A particle in a floor plan of 15 rectangles

· · A · · · ·
· B C D · · ·
· E F G H I J
K L M · N · ·
· O · · · · ·

The columns are 1, 2, 4, 2, 4, 4 and 2 wide, and the rows, from the top, 2, 4, 3, 3 and 1 high. Bound the lowest eigenvalue λ of the continuum −∇² in the lettered region, with ψ = 0 on its walls. Then bound the probabilities of some well-occupied rectangles.

Bounds, including those on probabilities, are rounded outwards (lower ones down, upper ones up). Gaps and the probabilities' ranges come from the printed bounds.

Enlarging the region lowers λ, so the enclosing 19×13 box gives λ ≥ π²(1/361 + 1/169) ≥ 0.08573. Rounding it into a disc of the same area 129 also lowers it (Faber–Krahn), so λ ≥ 2.4048²π/129 ≥ 0.1408. Along a wall-to-wall chord of length ℓ, the kinetic energy is at least π²/ℓ² per unit probability. Summed over the axis-parallel chords through a point, 1/ℓ² is 1/324 + 1/144 = 13/1296 in F; 1/324 + 1/121 = 445/39204 in E; 1/144 + 1/64 = 13/576 in C; 1/324 + 1/49 = 373/15876 in G; 1/121 + 1/64 = 185/7744 in B; 1/144 + 1/49 = 193/7056 in M; and no less in A, D, H, I, J, K, L, N and O. So λ ≥ 13π²/1296 ≥ 0.09900.

The inscribed 8×7 rectangle BCDEFG gives λ ≤ 113π²/3136 ≤ 0.3557. A better trial state mixes the normalized ground states of four rectangles, each extended by zero: u₁ on BCDEFG (8×7, level 0.3557), u₂ on BCEFLM (6×10, level 0.3729), u₃ on ACFM (4×12, level 0.6854) and u₄ on EFGHIJ (18×3, level 1.128). Where they overlap, (∫uᵢuⱼ, ∫∇uᵢ·∇uⱼ) is (0.752, 0.191) for u₁u₂; (0.755, 0.169) for u₁u₃; (0.259, 0.0602) for u₁u₄; (0.770, 0.265) for u₂u₃; (0.241, 0.0312) for u₂u₄; (0.221, 0.0219) for u₃u₄. These are rounded to the safe side, and ψ = 10u₁ + 7u₂ + u₃ + u₄ has ∫ψ² ≥ 291.156 and ∫|∇ψ|² ≤ 91.1701, so λ ≤ 0.3132.

Hersch's method gives each shared edge its own number p, and adds p∫ψ² over that edge to the energy on one side and −p∫ψ² on the other, which changes nothing in total. Each rectangle then separates into intervals with these Robin coefficients at their ends (∞ at walls), and λ is at least the lowest rectangle's level. The table gives each interval's two coefficients and its ground state, with rounded constants and coordinates measured within the rectangle, and adds up the exact levels, each rounded down.

rectangle | x ends: ground state | y ends: ground state | level ≥
A | (∞, ∞): sin(πx/4) | (−0.72, ∞): sinh(0.600(2−y)) | 0.616 − 0.361 = 0.255
B | (∞, −0.44): sin(0.296x) | (0.02, ∞): sin(0.405(4−y)) | 0.087 + 0.164 = 0.251
C | (0.44, 0.38): cos(0.399x − 0.83) | (−0.02, 0.72): sin(0.282(4−y) + 0.37) | 0.159 + 0.079 = 0.238
D | (−0.38, ∞): sin(0.414(2−x)) | (−0.15, ∞): sin(0.263(4−y)) | 0.171 + 0.069 = 0.240
E | (∞, −0.34): sin(0.475x) | (0.08, −0.02): cos(0.132y − 0.55) | 0.225 + 0.017 = 0.242
F | (0.34, 0.39): cos(0.381x − 0.73) | (0.35, 0.02): cos(0.306y − 0.85) | 0.145 + 0.093 = 0.238
G | (−0.39, 0.58): sinh(0.342(2−x) + 0.68) | (∞, 0.15): sin(0.605y) | −0.117 + 0.365 = 0.248
H | (−0.58, 0.92): sinh(0.577(4−x) + 0.74) | (0.64, ∞): sin(0.757(3−y)) | −0.334 + 0.573 = 0.239
I | (−0.92, 0.97): sinh(0.920(4−x) + 1.8) | (∞, ∞): sin(πy/3) | −0.847 + 1.096 = 0.249
J | (−0.97, ∞): sinh(0.923(2−x)) | (∞, ∞): sin(πy/3) | −0.852 + 1.096 = 0.244
K | (∞, −1.27): sinh(0.925x) | (∞, ∞): sin(πy/3) | −0.856 + 1.096 = 0.240
L | (1.27, −0.26): sin(0.321x + 0.25) | (1.65, −0.08): sin(0.379y + 0.23) | 0.103 + 0.143 = 0.246
M | (0.26, ∞): sin(0.510(4−x)) | (∞, −0.35): sinh(0.130y) | 0.260 − 0.017 = 0.243
N | (∞, ∞): sin(πx/4) | (∞, −0.64): sinh(0.607y) | 0.616 − 0.369 = 0.247
O | (∞, ∞): sin(πx/2) | (∞, −1.65): sinh(1.49y) | 2.467 − 2.223 = 0.244

Hence λ ≥ 0.238, set by C and F. Subdividing tightens this. Each row below uses the optimal p on its grid for the lower bound, and Rayleigh–Ritz with piecewise biquadratic functions for the upper one. Graded parts grow as 1:3:5:… from both ends.

parts per side | numbers p | functions | lower | upper | gap/upper | time
1 | 17 | 35 | 0.240 | 0.264 | 9.1% | 6 ms
2 equal | 94 | 189 | 0.247 | 0.261 | 5.4% | 20 ms
4 equal | 428 | 857 | 0.2534 | 0.2598 | 2.5% | 30 ms
8 equal | 1816 | 3633 | 0.2564 | 0.2593 | 1.1% | 0.1 s
8 graded | 1816 | 3633 | 0.2576 | 0.2590 | 0.54% | 0.2 s
16 graded | 7472 | 14945 | 0.25854 | 0.25894 | 0.15% | 0.9 s

The certificate's 0.238 closes 82% of the gap between Faber–Krahn's 0.1408 and the upper bound 0.25894.

Add a potential ±v where the ground state has probability P. As a trial state it gives λ(±v) ≤ λ ± vP, so with λ ≤ 0.25894, Hersch's lower bounds on λ(+v) and λ(−v) confine P.

place | v | λ(+v) ≥ | λ(−v) ≥ | proved range of P | best trial state
C | 0.05 | 0.27633 | 0.23791 | 34.7% to 42.1% | 38.4%
F | 0.05 | 0.27590 | 0.23917 | 33.9% to 39.6% | 36.8%
M | 0.1 | 0.26331 | 0.25164 | 4.3% to 7.3% | 5.7%
E | 0.1 | 0.26293 | 0.25294 | 3.9% to 6.0% | 5.0%